CO¹³⁺ at a bond length of 6, lowest δ state: finding a lower bound with a short, complete proof

An electron moves around two fixed nuclei on the z axis: A, of charge 8, at z = −3, and B, of charge 6, at z = 3. Its distances are a from A and b from B. E is the lowest level with angular momentum 2 about the z axis. In atomic units, without the constant Coulomb energy between A and B,
  H = −∇²/2 + V, with V = −8/a − 6/b.
A large variational calculation gives E ≈ −4.54452 (computed), and the continuum for this symmetry starts at 0. The task is to prove a lower bound without a basis set, and to find an upper bound.

Use the prolate spheroidal coordinates λ = (a + b)/6 and μ = (a − b)/6, and let p = λ² − μ², so that λ ≥ 1, −1 ≤ μ ≤ 1 and V = 2μ/(3p) − 14λ/(3p). The lowest state is unique and has no nodes beyond those that its symmetry forces, so it is χ times a function of λ and μ, where χ = (x + iy)². As ∇²χ = 0, ∇²(χf) = χΔf, where Δf = ∇²f + 2∇χ·∇f/χ. Then
  |∇λ|² = (λ² − 1)/(9p), |∇μ|² = (1 − μ²)/(9p), ∇λ·∇μ = 0, Δλ = 2λ/(3p), Δμ = −2μ/(3p).

The local energy of φ = χ exp(−S) is
  W = Hφ/φ = V + ΔS/2 − |∇S|²/2.
For any state ψ of this form, integration by parts gives ⟨ψ|H − W|ψ⟩ = ∫|∇ψ − ψ∇φ/φ|²/2 ≥ 0, so E ≥ inf W (Barta's inequality). Here S must be finite inside the region. It may have cusps, but no kink across a surface, which would add a delta function to W. To be checked by hand, the proof must be short, so allow at most 25 terms in the numerator of W minus a constant, as one fraction in λ and μ. Limits are for ε → 0⁺. Proved bounds are rounded outwards, the window comes from the printed bounds, and its percentage is rounded up.

A beam search adds simple terms to S one at a time, within that limit, with constants sized from the variational calculation. At each step it keeps up to three forms of S, judged by their gap to the computed E and the length of the numerator, and in all it tries about 90. The steps below retrace the start of the winning form, and show in hindsight that all but the last fall short of the final bound. Each new term is compared with others that are picked afterwards, from those that do clearly worse, or from the best few of those that are too long for the search.

Start with S = αλ + βμ, for which
  W = −α²(λ² − 1)/(18p) − β²(1 − μ²)/(18p) + (α − 14)λ/(3p) + (2 − β)μ/(3p).
A search over simple configurations finds a few that bound inf W from above.
  At λ = 1, μ = 1 − ε (at B), εW tends to C₁ = α/6 − β/6 − 2, which must not be negative.
  At λ = 1.2, μ = −1 (on the axis, 0.60 from A), W is W₁ = −α²/18 + 10α/11 + 25β/33 − 470/33.
So inf W ≤ W₁ + 50C₁/11 = −α²/18 + 5α/3 − 70/3 = −65/6 − (α − 15)²/18. Whatever the coefficients, that is at most −10.8.

Some candidates for a term γf, with all the coefficients optimized (computed):
  f | terms in the numerator | best γ | inf W
  ln(1 + λ − μ) | 15 | no gain (meaning under about 1% of what is left to gain)
  ln(2 − μ) | 11 | 18 | −4.59
  ln(1 + λ² − μ²) | 22 | 5.4 | −5.09
Another candidate within the limit, 1/(2 − μ), does better at this step. But the winning form has f = ln(2 − μ), for which Δf = (6μ/(2 − μ) − (1 − μ²)/(2 − μ)²)/(9p), so that S = αλ + βμ + γ ln(2 − μ) and
  W = −α²(λ² − 1)/(18p) + (α − 14)λ/(3p) + (2 − β)μ/(3p) + γμ/(3p(2 − μ)) − γ(1 − μ²)/(18p(2 − μ)²) − (1 − μ²)(β − γ/(2 − μ))²/(18p).

Some candidates for a term δf, with all the coefficients optimized (computed):
  f | terms in the numerator | best δ | inf W
  μ²/(3 + λ) | 38 | 3.6 | −4.569
  μ³ | 15 | −0.27 | −4.564
  μ⁴/λ² | 33 | 0.090 | −4.581
  μ⁵ | 19 | −0.092 | −4.571
The winning form has f = μ³, for which Δf = 2(μ − 4μ³)/(3p), so that S = αλ + βμ + γ ln(2 − μ) + δμ³.
The winning form has one more term, μ⁶, which raises inf W to about −4.559 (computed). But no short proof is found beyond this step, so stop here.
This step's optimum has α ≈ 8.23, β ≈ 14.7, γ ≈ 18.2 and δ ≈ −0.268. To leave room to round the coefficients, aim for E ≥ −4.566. No short proof of that is found, so settle for E ≥ −4.57.

Round the coefficients to fractions one at a time, optimizing the rest again. Repeat with larger denominators, and keep the shortest proof found. With S = 41λ/5 + 463μ/30 + 20 ln(2 − μ) − 3μ³/10,
  p(V + 4.57) = 457λ²/100 − 14λ/3 + 2μ/3 − 457μ²/100
  pΔS/2 = 41λ/15 − 236μ/45 + 2μ³/5 + 20μ/(3(2 − μ)) − 10/(9(2 − μ)²) + 10μ²/(9(2 − μ)²)
  p|∇S|²/2 = 1681(λ² − 1)/450 + (1 − μ²)(463/30 − 9μ²/10 − 20/(2 − μ))²/18
The variables separate, as p(W + 4.57) = F + G with
  F = 1681/450 − 29λ/15 + 751λ²/900
  G = −206μ/45 − 457μ²/100 + 2μ³/5 + 20μ/(3(2 − μ)) − 10/(9(2 − μ)²) + 10μ²/(9(2 − μ)²) − (1 − μ²)(463/30 − 9μ²/10 − 20/(2 − μ))²/18
Numerically, F is lowest near λ = 1.16, at 2.6157, and G near μ = −1.00, at −2.6144. As p > 0, it is enough to prove F ≥ 2.615 and G ≥ −2.615.
Clearing the denominators of F,
  N = 1800(F − 2.615) = 2017 − 3480λ + 1502λ²
Put λ = 1 + w, with w ≥ 0. Then
  N = 39 − 476w + 1502w²
Rounding each coefficient down gives N ≥ Q, where
  Q = 39 − 476w + 1500w²
    Its terms come closest to cancelling near w = 0.16, so try simple squares, including some that are small there, and choose among them by linear programming:
    = 20(1 − 6w)² + 19(3 − 19w)²/9 + 14w/3 + 161w²/9
Clearing the denominators of G,
  M = 16200(2 − μ)²(2.615 + G) = 45176 + 51784μ − 120018μ² − 121588μ³ + 101293μ⁴ + 77004μ⁵ − 22815μ⁶ − 2916μ⁷ + 729μ⁸
Put μ = 2v − 1, with 0 ≤ v ≤ 1. Then
  M = 81 + 35100v − 712452v² + 4453568v³ − 7565792v⁴ + 3578688v⁵ + 1152576v⁶ − 1119744v⁷ + 186624v⁸
    = 100v(12 − 121v + 117v²)² + 12000v(1 − 9v + 8v²)²(1 − v) + 40(1 − 10v + 9v²)²(1 − v²)(2 + 255v) + 4v³(1 − v)²(34555 + 17252v + 19146v² + 46266v³) + 9848v³(1 − v³) + 1 + 100v + 588v² + 1560v⁸
In the final forms, every term is a product of squares and of factors that are nonnegative in the allowed ranges, so W ≥ −4.57 everywhere, and E ≥ −4.57.

For an upper bound, try ψ = χP exp(−S), with S = αλ and P a polynomial. With the parameters optimized (computed), a constant polynomial gives −3.1209. Add up to three more terms, one at a time, for as long as each closes at least 5% of the gap to the computed E and leaves the working short.
For the first of them, 10 candidates are tried. The best, and a few of those that do clearly worse, would give:
  λ²μ²: −3.5966
  μ⁴: −3.8298
  λ³: −3.1211
  μ²: −3.5966
Keep μ⁴.
The other nine are tried for the next term, and are listed in the same way:
  λμ²: −3.8346
  μ³: −4.3253
  λ³: −3.8298
  λ: −3.8298
  λμ: −4.0044
Keep μ³.
The other eight are tried for the next term, and are listed in the same way:
  λ²μ²: −4.3307
  λ²: −4.3253
  μ: −4.3443
Keep μ.

Take S = 8λ and P = 1 + 208μ⁴ − 168μ³ + 13μ. By the variational principle E ≤ ⟨WP² + |∇P|²/2⟩/⟨P²⟩, where ⟨X⟩ is the mean of X with weight |χ|² exp(−2S). Here
  W = V + ΔS/2 − |∇S|²/2 = 2(16 − 9λ + 3μ − 16λ²)/(9p)
  P² = 1 + 26μ + 169μ² − 336μ³ − 3952μ⁴ + 5408μ⁵ + 28224μ⁶ − 69888μ⁷ + 43264μ⁸
  |∇P|²/2 = (169 − 13273μ² + 21632μ³ + 267120μ⁴ − 860288μ⁵ + 438208μ⁶ + 838656μ⁷ − 692224μ⁸)/(18p)
The volume element times |χ|² is proportional to (1 − μ²)²(λ² − 1)²(λ² − μ²), with μ from −1 to 1 and λ from 1 to ∞. Every integrand is then a polynomial times exp(−kλ), and the integrals Aₙ of λⁿ exp(−kλ) obey Aₙ = A₀ + nAₙ₋₁/k.
With the exact means, ⟨P²⟩ ≈ 632.084 and ⟨WP² + |∇P|²/2⟩ ≈ −2745.63, which proves E ≤ −4.3437.

Together, −4.57 ≤ E ≤ −4.3437, a window of 0.2263. The continuum for this symmetry starts at 0, so the state is bound, and the window is at most 5.3% of its binding energy.